Matching powers in a factorization for a cosine potential between two walls

(a) A particle on 0 < θ < π, with ψ = 0 at both ends, has H = −d²/dθ² + V with V = −59/32 − (33/8) cos θ − (15/8) cos 2θ − (3/8) cos 3θ − (1/32) cos 4θ (ħ²/2m = 1). E₀ is its lowest energy. Choose the factorization so as to cancel as much of V as possible. Does it give E₀ exactly?
(b) As in (a), with V = −167/32 − (33/4) cos θ − (21/4) cos 2θ − (3/4) cos 3θ − (1/32) cos 4θ.

Bounds are rounded outwards (lower ones down, upper ones up). Gaps and percentages come from the rounded numbers as printed.

(a) Writing ψ = f(θ) sin θ turns H into −∇² + V on f, where ∇²f = f″ + 2f′ cot θ, with weight sin²θ, and V gains the constant 1. With c = cos θ ∈ [−1, 1] and the constant 1 included, V = −c⁴/4 − 3c³/2 − 7c²/2 − 3c + 1.

For real W(θ), integrating ‖f′ + Wf‖² by parts gives H = A†A + U, with A = d/dθ + W and U = V + div W − W², where div W = W′ + 2W cot θ. As A†A ≥ 0, E₀ ≥ inf U, and a number lies under U if the difference can be written with no negative term. Take W = (ac + b) sin θ, and cancel the coefficients in U of
  c⁴: a² − 1/4 = 0, take a = 1/2
  c³: 2ab − 3/2 = b − 3/2 = 0, so b = 3/2

With W = (c/2 + 3/2) sin θ,
  div W = 2c² + 9c/2 − 1/2 and W² = −c⁴/4 − 3c³/2 − 2c² + 3c/2 + 9/4
  U = c²/2 − 7/4
  U + 7/4 = c²/2 ≥ 0
so E₀ ≥ −7/4 = −1.75, though not with equality, as U isn't constant.

It pays to cancel less. For W = (c/2 + 17/12) sin θ,
  div W = 2c² + 17c/4 − 1/2 and W² = −c⁴/4 − 17c³/12 − 253c²/144 + 17c/12 + 289/144
  U = −c³/12 + 37c²/144 − c/6 − 217/144
  U + 889/576 = −c³/12 + 37c²/144 − c/6 + 7/192 = (c − 1/2)²(7/48 − c/12) + c²/36 ≥ 0
so E₀ ≥ −889/576 > −1.544.

Upper bound. The mean energy of any trial state is at least E₀. Take f = 1 + c, so that f′ = −sin θ. Averaging over the normalized measure, ⟨cⁿ⁺²⟩/⟨cⁿ⟩ = (n + 1)/(n + 4) and odd moments vanish, so ⟨c²⟩ = 1/4, ⟨c⁴⟩ = 1/8 and ⟨c⁶⟩ = 5/64. Then
  norm = ⟨c² + 2c + 1⟩ = 1/4 + 1 = 5/4
  kinetic = ⟨−c² + 1⟩ = −1/4 + 1 = 3/4
  potential = ⟨−c⁶/4 − 2c⁵ − 27c⁴/4 − 23c³/2 − 17c²/2 − c + 1⟩ = −5/256 − 27/32 − 17/8 + 1 = −509/256
and E₀ ≤ (3/4 − 509/256)/(5/4) = −317/320 < −0.990.

A more flexible state does better. Take f = 1 + 2c + 2c², so that f′ = (−4c − 2) sin θ. With ⟨c⁸⟩ = 7/128 as well,
  norm = ⟨4c⁴ + 8c³ + 8c² + 4c + 1⟩ = 1/2 + 2 + 1 = 7/2
  kinetic = ⟨−16c⁴ − 16c³ + 12c² + 16c + 4⟩ = −2 + 3 + 4 = 5
  potential = ⟨−c⁸ − 8c⁷ − 28c⁶ − 53c⁵ − 217c⁴/4 − 63c³/2 − 15c²/2 + c + 1⟩ = −7/128 − 35/16 − 217/32 − 15/8 + 1 = −1267/128
and E₀ ≤ (5 − 1267/128)/(7/2) = −627/448 < −1.399.

So −1.544 ≤ E₀ ≤ −1.399, a gap of 2.2% of the zero-point energy (6.73). Numerically (uncertified) E₀ ≈ −1.5164. On the same scale the lower bounds −1.750 and −1.544 miss it by 3.5% and 0.41%, and the upper bounds −0.990 and −1.399 by 7.8% and 1.7%.

(b) With c = cos θ ∈ [−1, 1] and the constant 1 included, V = −c⁴/4 − 3c³ − 41c²/4 − 6c + 1.

Take W = (ac + b) sin θ, and cancel the coefficients in U of
  c⁴: a² − 1/4 = 0, take a = 1/2
  c³: 2ab − 3 = b − 3 = 0, so b = 3

With W = (c/2 + 3) sin θ,
  div W = 2c² + 9c − 1/2 and W² = −c⁴/4 − 3c³ − 35c²/4 + 3c + 9
  U = c²/2 − 17/2
  U + 17/2 = c²/2 ≥ 0
so E₀ ≥ −17/2 = −8.5, though not with equality, as U isn't constant.

It pays to cancel less. For W = (c/2 + 47/16) sin θ,
  div W = 2c² + 141c/16 − 1/2 and W² = −c⁴/4 − 47c³/16 − 2145c²/256 + 47c/16 + 2209/256
  U = −c³/16 + 33c²/256 − c/8 − 2081/256
  U + 131/16 = −c³/16 + 33c²/256 − c/8 + 15/256 = (1 − c)[(1/16)(c − 17/32)² + 671/16384] ≥ 0
so E₀ ≥ −131/16 > −8.188.

Upper bound. Take f = 1 + 2c, so that f′ = −2 sin θ. Averaging over the normalized measure, ⟨cⁿ⁺²⟩/⟨cⁿ⟩ = (n + 1)/(n + 4) and odd moments vanish, so ⟨c²⟩ = 1/4, ⟨c⁴⟩ = 1/8 and ⟨c⁶⟩ = 5/64. Then
  norm = ⟨4c² + 4c + 1⟩ = 1 + 1 = 2
  kinetic = ⟨−4c² + 4⟩ = −1 + 4 = 3
  potential = ⟨−c⁶ − 13c⁵ − 213c⁴/4 − 68c³ − 121c²/4 − 2c + 1⟩ = −5/64 − 213/32 − 121/16 + 1 = −851/64
and E₀ ≤ (3 − 851/64)/2 = −659/128 < −5.148.

A more flexible state does better. Take f = 1 + 6c + 7c², so that f′ = (−14c − 6) sin θ. With ⟨c⁸⟩ = 7/128 as well,
  norm = ⟨49c⁴ + 84c³ + 50c² + 12c + 1⟩ = 49/8 + 25/2 + 1 = 157/8
  kinetic = ⟨−196c⁴ − 168c³ + 160c² + 168c + 36⟩ = −49/2 + 40 + 36 = 103/2
  potential = ⟨−49c⁸/4 − 168c⁷ − 3067c⁶/4 − 1308c⁵ − 4015c⁴/4 − 342c³ − 129c²/4 + 6c + 1⟩ = −343/512 − 15335/256 − 4015/32 − 129/16 + 1 = −98869/512
and E₀ ≤ (103/2 − 98869/512)/(157/8) < −7.215.

So −8.188 ≤ E₀ ≤ −7.215, a gap of 8.6% of the zero-point energy (11.3). Numerically (uncertified) E₀ ≈ −8.1776. On the same scale the lower bounds −8.500 and −8.188 miss it by 2.9% and 0.092%, and the upper bounds −5.148 and −7.215 by 27% and 8.5%.